Rydberg blockade on a 16-site patch of the square lattice, at detuning Δ = 2

16 atoms sit on a square grid of spacing 1 (dots are empty):
  1  2  3  4  5
  6  7  8  9 10
  . 11 12 13  .
  . 14 15 16  .
A radius of 2.1 blockades 55 pairs. No such pair may be doubly excited. In units of half the Rabi frequency, H = −Σ σˣᵢ − Δk on the allowed configurations, where k counts excited atoms and Δ = 2. Bound the lowest energy E₀.

Bounds, including those on Hψ/ψ, ⟨k⟩ and the cliques' levels, are rounded outwards (lower ones down, upper ones up). Widths come from the printed bounds.

Keeping the blockade only inside the cliques {1,2,6,7}, {3}, {4,5,9,10}, {8,11,12,13,15}, {14,16} enlarges the space, which can only lower the energy. Each clique is then a superatom whose drive grows as √size, with lowest level −(2 + √(4 + 4×5))/2 > −3.45, −(2 + √(4 + 4×4))/2 > −3.237, −(2 + √(4 + 4×2))/2 > −2.733 and −(2 + √(4 + 4×1))/2 > −2.415, so E₀ ≥ −3.45 − 2×3.237 − 2.733 − 2.415 = −15.072.

Off-diagonal elements are ≤ 0, so E₀ ≥ min Hψ/ψ for any ψ > 0 (Barta). The N(k) configurations with k excitations leave at most F(k) atoms free to be excited. Take ψ = 0.81ᵏ. Then Hψ/ψ (last column) is lowest for an excited set that leaves the most free:
k | N | such a set | its free atoms | F | −k/0.81 − 2k − 0.81F ≥
0 | 1 | {} | {1…16} | 16 | −12.96
1 | 16 | {1} | {4,5,8…16} | 11 | −12.15
2 | 65 | {1,5} | {8,11…16} | 7 | −12.14
3 | 76 | {1,11,16} | {4,5,10} | 3 | −12.14
4 | 13 | {1,4,11,16} | {} | 0 | −12.94
So this ψ gives E₀ ≥ −12.96. From above, ψ = 1ᵏ weights the rows by N×1ᵏ ≈ 1, 16, 65, 76, 13. The unrounded weights give ⟨k⟩ ≥ 2.491, so E₀ ≤ −(2 + 2/1)⟨k⟩ ≤ −9.96.

Now let ψ be any function of k. Barta gives E₀ ≥ −12.34 if every ratio r(k) = ψ(k+1)/ψ(k) has F(k)r(k) ≤ 12.34 − 2k − k/r(k−1). Rounding each down:
  r(0) = 12.34/16 → 0.771
  r(1) = (12.34 − 2 − 1/0.771)/11 → 0.822
  r(2) = (12.34 − 4 − 2/0.822)/7 → 0.843
  r(3) = (12.34 − 6 − 3/0.843)/3 → 0.927
and finally 12.34 − 8 − 4/0.927 ≈ 0.025 ≥ 0. This is a tridiagonal eigenproblem with squared off-diagonals (k+1)F(k) = 16, 22, 21, 12. Rayleigh's upper bound replaces F(k) by its mean (k+1)N(k+1)/N(k), giving 16, 2²×65/16 ≈ 16.3, 3²×76/65 ≈ 10.5, 4²×13/76 ≈ 2.74.

Or each excited atom brings its own factor:
atoms | neighbours | factor | true occupation ≈
1, 5 | 1: {2,3,6,7} | 1.04 | 0.38
6, 10 | 6: {1,2,7,8,11} | 0.9 | 0.28
14, 16 | 14: {7,11,12,15,16} | 0.97 | 0.35
15 | 15: {8,11,12,13,14,16} | 0.89 | 0.05
2, 4 | 2: {1,3,4,6,7,8,11} | 0.83 | 0.05
3 | 3: {1,2,4,5,7,8,9,12} | 0.94 | 0.24
11, 13 | 11: {2,6,7,8,12,13,14,15} | 0.84 | 0.22
7, 9 | 7: {1,2,3,6,8,9,11,12,14} | 0.25 | 0.01
12 | 12: {3,7,8,9,11,13,14,15,16} | 0.24 | 0.01
8 | 8: {2,3,4,6,7,9…13,15} | 0.69 | 0.09
Of the 171 configurations, none is worse than the first of these three:
  {4,6,12} excited, none free: −6 − 1/0.83 − 1/0.9 − 1/0.24 ≥ −12.483
  none excited, all free: −2×1.04 − 2×0.83 − 0.94 − 2×0.9 − 2×0.25 − 0.69 − 2×0.84 − 0.24 − 2×0.97 − 0.89 ≥ −12.420
  {3,6,10,15} excited, none free: −8 − 1/0.94 − 2/0.9 − 1/0.89 ≥ −12.410
So E₀ ≥ −12.483, against −12.96 with one factor.

Barta's and Rayleigh's bounds, each optimized separately, with parameters counted after symmetry and widths relative to the 2.7031 that driving provably gains below −8:
  ψ(k), from the two tridiagonal eigenvalues (4 parameters): [−12.3317, −10.1441], 81%
  a factor per excited atom (10 parameters): [−12.4024, −10.4601], 72%
  × a function of k (13 parameters): [−11.7904, −10.5194], 47%
  × a factor per free atom (23 parameters): [−11.0430, −10.6745], 14%
  × pair factors at distance 2 in the blockade graph (47 parameters, 0.1 s): [−10.8716, −10.6855], 6.9%
  eigenvector (all 171 configurations): [−10.7032, −10.7031]

Eigenvectors also give E₀ ≥ −9.9885 at Δ = 1.75 and −11.4634 at 2.25. By concavity in Δ, the ground state's ⟨k⟩ lies between 4(10.7031 − 9.9885) = 2.8584 and 4(11.4634 − 10.7031) = 3.0412.